Sharing out the kinetic energy in BeHe₂H₂⁹⁺ as a pentagon

Nuclei 1–5, of charges 2, 2, 1, 1, 4, are fixed in order around a regular pentagon of side 0.6 about the origin of the xy plane, with 1 on the x axis. An electron in ℝ³, at distances r₁, …, r₅ from them, has H = −½Δ − 2/r₁ − 2/r₂ − 1/r₃ − 1/r₄ − 4/r₅ in atomic units. How well do fragments of fewer than 5 nuclei bound its ground energy E from below?

Bounds are rounded outwards (lower ones down, upper ones up). Gaps, and the percentages of them closed, come from the printed bounds.

The point group is Cs, and no two sites are equivalent. The distances are
site | to 1 | to 2 | to 3 | to 4 | to 5
1 | 0 | 0.6 | 0.971 | 0.971 | 0.6
2 | 0.6 | 0 | 0.6 | 0.971 | 0.971
3 | 0.971 | 0.6 | 0 | 0.6 | 0.971
4 | 0.971 | 0.971 | 0.6 | 0 | 0.6
5 | 0.6 | 0.971 | 0.971 | 0.6 | 0

If H is an average of Hamiltonians with charges on fewer sites, E is at least the average of their ground energies, since H's ground state is a trial state for each of these fragments. Single atoms do best with charge 10 each and the weights 1/5, 1/5, 1/10, 1/10 and 2/5, which gives E ≥ −50. For more sites, a search with linear programs picks weights, and charges in steps of 0.5. Beyond pairs it skips some sets of sites, favouring the most spread out. Pairs are certified in spheroidal coordinates, larger fragments by Birman–Schwinger.

With nearest-neighbour pairs:
−½Δ − 4/r₁ − 6/r₂ (sites 0.6 apart) ≥ −25.03, weight 1/12
−½Δ − 4/r₁ − 6/r₅ (sites 0.6 apart) ≥ −25.03, weight 5/12
−½Δ − 6/r₂ − 4/r₃ (sites 0.6 apart) ≥ −25.03, weight 1/4
−½Δ − 4/r₄ − 6/r₅ (sites 0.6 apart) ≥ −25.03, weight 1/4
The charges add up: (1/12)(4) + (5/12)(4) = 2 on {1}; (1/12)(6) + (1/4)(6) = 2 on {2}; (1/4)(4) = 1 on {3}; (1/4)(4) = 1 on {4}; (5/12)(6) + (1/4)(6) = 4 on {5}. So E ≥ −(1/12)(25.03) − (5/12)(25.03) − (1/4)(25.03) − (1/4)(25.03) ≥ −25.03.

With all pairs:
−½Δ − 5/r₁ − 5/r₄ (sites 0.971 apart) ≥ −18.33, weight 1/5
−½Δ − 5/r₁ − 5/r₅ (sites 0.6 apart) ≥ −22.78, weight 1/5
−½Δ − 5/r₂ − 5/r₅ (sites 0.971 apart) ≥ −18.33, weight 2/5
−½Δ − 5/r₃ − 5/r₅ (sites 0.971 apart) ≥ −18.33, weight 1/5
The charges add up: (1/5)(5) + (1/5)(5) = 2 on {1}; (2/5)(5) = 2 on {2}; (1/5)(5) = 1 on {3}; (1/5)(5) = 1 on {4}; (1/5)(5) + (2/5)(5) + (1/5)(5) = 4 on {5}. So E ≥ −(1/5)(18.33) − (1/5)(22.78) − (2/5)(18.33) − (1/5)(18.33) ≥ −19.22.

With triples:
−½Δ − 4/r₁ − 2/r₃ − 4/r₅ (sites 0.971, 0.6, 0.971 apart) ≥ −18.37, weight 1/2
−½Δ − 4/r₂ − 2/r₄ − 4/r₅ (sites 0.971, 0.971, 0.6 apart) ≥ −16.10, weight 1/2
The charges add up: (1/2)(4) = 2 on {1}; (1/2)(4) = 2 on {2}; (1/2)(2) = 1 on {3}; (1/2)(2) = 1 on {4}; (1/2)(4) + (1/2)(4) = 4 on {5}. So E ≥ −(1/2)(18.37) − (1/2)(16.10) ≥ −17.24.

With quadruples:
−½Δ − 1.5/r₁ − 1.5/r₂ − 2.5/r₃ − 4/r₅ (sites 0.6, 0.971, 0.6, 0.6, 0.971, 0.971 apart) ≥ −15.06, weight 1/13
−½Δ − 2/r₁ − 1.5/r₂ − 2.5/r₃ − 4/r₅ ≥ −16.04, weight 3/13
−½Δ − 2/r₁ − 2.5/r₂ − 1.5/r₄ − 4/r₅ (sites 0.6, 0.971, 0.6, 0.971, 0.971, 0.6 apart) ≥ −16.85, weight 8/13
−½Δ − 2.5/r₁ − 3/r₃ − 1/r₄ − 4/r₅ (sites 0.971, 0.971, 0.6, 0.6, 0.971, 0.6 apart) ≥ −17.43, weight 1/13
The charges add up: (1/13)(1.5) + (3/13)(2) + (8/13)(2) + (1/13)(2.5) = 2 on {1}; (1/13)(1.5) + (3/13)(1.5) + (8/13)(2.5) = 2 on {2}; (1/13)(2.5) + (3/13)(2.5) + (1/13)(3) = 1 on {3}; (8/13)(1.5) + (1/13)(1) = 1 on {4}; (1/13)(4) + (3/13)(4) + (8/13)(4) + (1/13)(4) = 4 on {5}. So E ≥ −(1/13)(15.06) − (3/13)(16.04) − (8/13)(16.85) − (1/13)(17.43) ≥ −16.57.

All 5 nuclei together, with 10 Sturmian shells each, give −16.550 ≤ E ≤ −16.451 in 2.1 s. Gaps are measured from −16.451.
fragments | site sets tried | lower | gap/(−E) | previous gap closed | added time
atoms | 5 | −50 | 204% | – | –
nearest-neighbour pairs | 5 | −25.03 | 52% | 74% | 0.4 s
all pairs | 10 | −19.22 | 17% | 68% | 0.3 s
triples | 5 | −17.24 | 4.8% | 72% | 8.5 s
quadruples | 4 | −16.57 | 0.72% | 85% | 32 s
About 25% of the last gap is slack in the fragments' own floors, judging by uncertified energies.

By weight, the chosen pairs are 0.897 apart, against 0.786 over all 10 pairs. Searching again without one pair takes −19.22 to −23.56 for {2,5}, −22.17 for {1,5}, −20.11 for {1,4} and −20.10 for {3,5}. The pair bound lets each fragment choose its own state, with these uncertified moments:
state | ⟨−½Δ⟩ | ⟨1/r⟩ at 1 | ⟨1/r⟩ at 2 | ⟨1/r⟩ at 3 | ⟨1/r⟩ at 4 | ⟨1/r⟩ at 5
{1,4}, charges 5, 5 | 11.0 | 2.93 | – | – | 2.93 | –
{1,5}, charges 5, 5 | 11.9 | 3.46 | – | – | – | 3.46
{2,5}, charges 5, 5 | 11.0 | – | 2.93 | – | – | 2.93
{3,5}, charges 5, 5 | 11.0 | – | – | 2.93 | – | 2.93
all 5 | 7.7 | 1.99 | 1.25 | 1.15 | 1.65 | 3.74
On average they pay 11.2 of kinetic energy for 30.4 of attraction, where the real state pays 7.7 for 24.2.